Classical Heisenberg spins on the square bilayer, with J₁, J₁′, J₂ and J₄

The infinite square bilayer consists of the integer points (x, y, z) with z = 0 or 1, with metric R² = x² + y² + z². Each site has a classical unit vector S in three dimensions, and H = Σ J Sᵢ·Sⱼ, counting each pair once, with couplings labelled by symmetry class.

class | R² | example | pairs per site
1 | 1 | (0,0,0) to (1,0,0), Δz = 0 | 2
1′ | 1 | (0,0,0) to (0,0,1), Δz = ±1 | 1/2
2 | 2 | (0,0,0) to (1,0,1), Δz = ±1 | 2
4 | 4 | (0,0,0) to (2,0,0) | 2

Bound the ground-state energy per site, E₀, for (J₁, J₁′, J₂, J₄) = (3, 3, 1, −1), (−20, 6, 10, 15), (5, 3, 1, 2) and (−6, 5, −5, 6).

Decimal bounds are rounded outwards (lower ones down, upper ones up). Gaps come from the printed bounds.

The Luttinger–Tisza method relaxes |S| = 1 on every site to ⟨|S|²⟩ = 1 on average. The energy is then a quadratic form in Fourier modes, so E₀ ≥ min λ(k), where λ is the lowest eigenvalue of Λ = ½ Σ J e^(ik·r), summed over the separations r from one sublattice to another. Here k·r = ux + vy, and the sublattices are those of (0,0,0) and (0,0,1). The nonzero upper entries are
Λ₁₁ = Λ₂₂ = J₁(cos u + cos v) + J₄(cos 2u + cos 2v)
Λ₁₂ = (1/2)J₁′ + J₂(cos u + cos v)

Symmetric points of the zone, with some exact eigenvalues, are:
k₁ = (0°, 0°): (4J₁ − J₁′ − 4J₂ + 4J₄)/2, (4J₁ + J₁′ + 4J₂ + 4J₄)/2
k₂ = (180°, 0°): (4J₄ − J₁′)/2, (J₁′ + 4J₄)/2
k₃ = (180°, 180°): (J₁′ + 4J₄ − 4J₁ − 4J₂)/2, (4J₂ + 4J₄ − 4J₁ − J₁′)/2

For (3, 3, 1, −1), in terms of each class's mean C = ⟨Sᵢ·Sⱼ⟩, the energy per site is E = 6C₁ + (3/2)C₁′ + 2C₂ − 2C₄ ≥ −23/2. A squared sum of the spins a, b, c, … of a cluster is never negative, and averaging it over the cluster's symmetry images constrains these means. Brackets give the classes of its pairs. Elaborate squares can do better than simple ones, but are listed only where they match the best bound from λ.
On the square a (0,0,0), b (1,0,0), c (0,0,1), d (1,0,1) [ab, cd in class 1; ac, bd in 1′; ad, bc in 2], ⟨|a + b + c + d|²⟩ = 4 + 4C₁ + 4C₁′ + 4C₂, so L₁ = 1 + C₁ + C₁′ + C₂ ≥ 0. So E + 17/2 = (3/2)L₁ + (9/2)(1 + C₁) + (1/2)(1 + C₂) + 2(1 − C₄) ≥ 0.
In floating point, λ = 1/2, −7/2, −17/2 at the symmetric points. The least found is −17/2, at k₃.
Collinear spins at azimuth k·r + φ on the site at r (one φ for each sublattice), with k = (180°, 180°), φ = (0°, 0°), all at polar angle 90° (as whenever none is given), have C = (−1, 1, −1, 1) and E = −17/2. So E₀ = −17/2. Relative to the size of the upper bound, the gaps were 35% (bonds) and 0 (squares). The lower bound used only ⟨|S|²⟩ = 1, so it holds for every mode. The uniform mode has eigenvalue 15/2, so at magnetization M, E ≥ −17/2 + 16M², and a field h ≥ 32, which adds −hM, saturates the spins.

For (−20, 6, 10, 15), E = −40C₁ + 3C₁′ + 20C₂ + 30C₄ ≥ −93.
On the straight row a (0,0,0), b (1,0,0), c (2,0,0) [ab, bc in 1; ac in 4], L₂ = ⟨|a − b + c|²⟩ = 3 − 4C₁ + 2C₄ ≥ 0.
On (0,0,0), (2,0,0), (1,0,1) [ac, bc in 2; ab in 4], L₃ = ⟨|a + b + c|²⟩ = 3 + 4C₂ + 2C₄ ≥ 0. So E + 48 = 10L₂ + 5L₃ + 3(1 + C₁′) ≥ 0.
Here λ = −33, 27, 53 at the symmetric points. The least found is −48, at k = (60°, 60°).
Coplanar spins with k = (60°, 60°), φ = (0°, 180°) have C = (1/2, −1, −1/2, −1/2) and E = −48. So E₀ = −48. The gaps were 94% (bonds) and 0 (squares).

For (5, 3, 1, 2), E = 10C₁ + (3/2)C₁′ + 2C₂ + 4C₄ ≥ −35/2.
On the sites of L₂, L₄ = ⟨|a + b + c|²⟩ = 3 + 4C₁ + 2C₄ ≥ 0.
On a (−1,0,0), b (0,0,0), c (1,0,0), d (0,0,1) [ab, bc in 1; bd in 1′; ad, cd in 2; ac in 4], ⟨|2a + 3b + 2c + d|²⟩ = 18 + 24C₁ + 6C₁′ + 8C₂ + 8C₄, so L₅ = 9 + 12C₁ + 3C₁′ + 4C₂ + 4C₄ ≥ 0. So E + 15/2 = L₄ + (1/2)L₅ ≥ 0.
Here λ = 21/2, 5/2, −13/2 at the symmetric points. The least found is −15/2, at k = (120°, 120°).
Coplanar spins with k = (120°, 120°), φ = (0°, 180°) have C = (−1/2, −1, 1/2, −1/2) and E = −15/2. So E₀ = −15/2. The gaps were 133% (bonds) and 0 (squares).

For (−6, 5, −5, 6), E = −12C₁ + (5/2)C₁′ − 10C₂ + 12C₄ ≥ −73/2.
On the sites of L₅, ⟨|b + d − a − c|²⟩ = 4 − 4C₁ + 2C₁′ − 4C₂ + 2C₄, so L₆ = 2 − 2C₁ + C₁′ − 2C₂ + C₄ ≥ 0.
On the sites of L₃, L₇ = ⟨|a + b − c|²⟩ = 3 − 4C₂ + 2C₄ ≥ 0. So E + 35/2 = (7/4)L₂ + (5/2)L₆ + (5/4)L₇ + (7/2)(1 + C₄) ≥ 0.
Here λ = −15/2, 19/2, 23/2 at the symmetric points. The least found is −14.5417, at k = (87.6°, 87.6°). A grid of N steps along each reciprocal period misses at most B(2π/N)²/8, where B sums bounds on Λ's second derivatives in those phases. With B = 70, the grids N = 8, 64, 8192 (refined only where needed, in interval arithmetic) have the least λ = −29/2, −14.5376, −14.54167, and so prove E₀ ≥ −19.9, −14.622, −14.5417.
Coplanar spins with k = (87.6°, 87.6°), φ = (0°, 180°) have C = (0.04188, −1, −0.04188, −0.99649) and E ≤ −14.5416. So −14.5417 ≤ E₀ ≤ −14.5416. The gaps were 151% (bonds), 20% (squares) and 0.00069% (Luttinger–Tisza, all from the grid and rounding).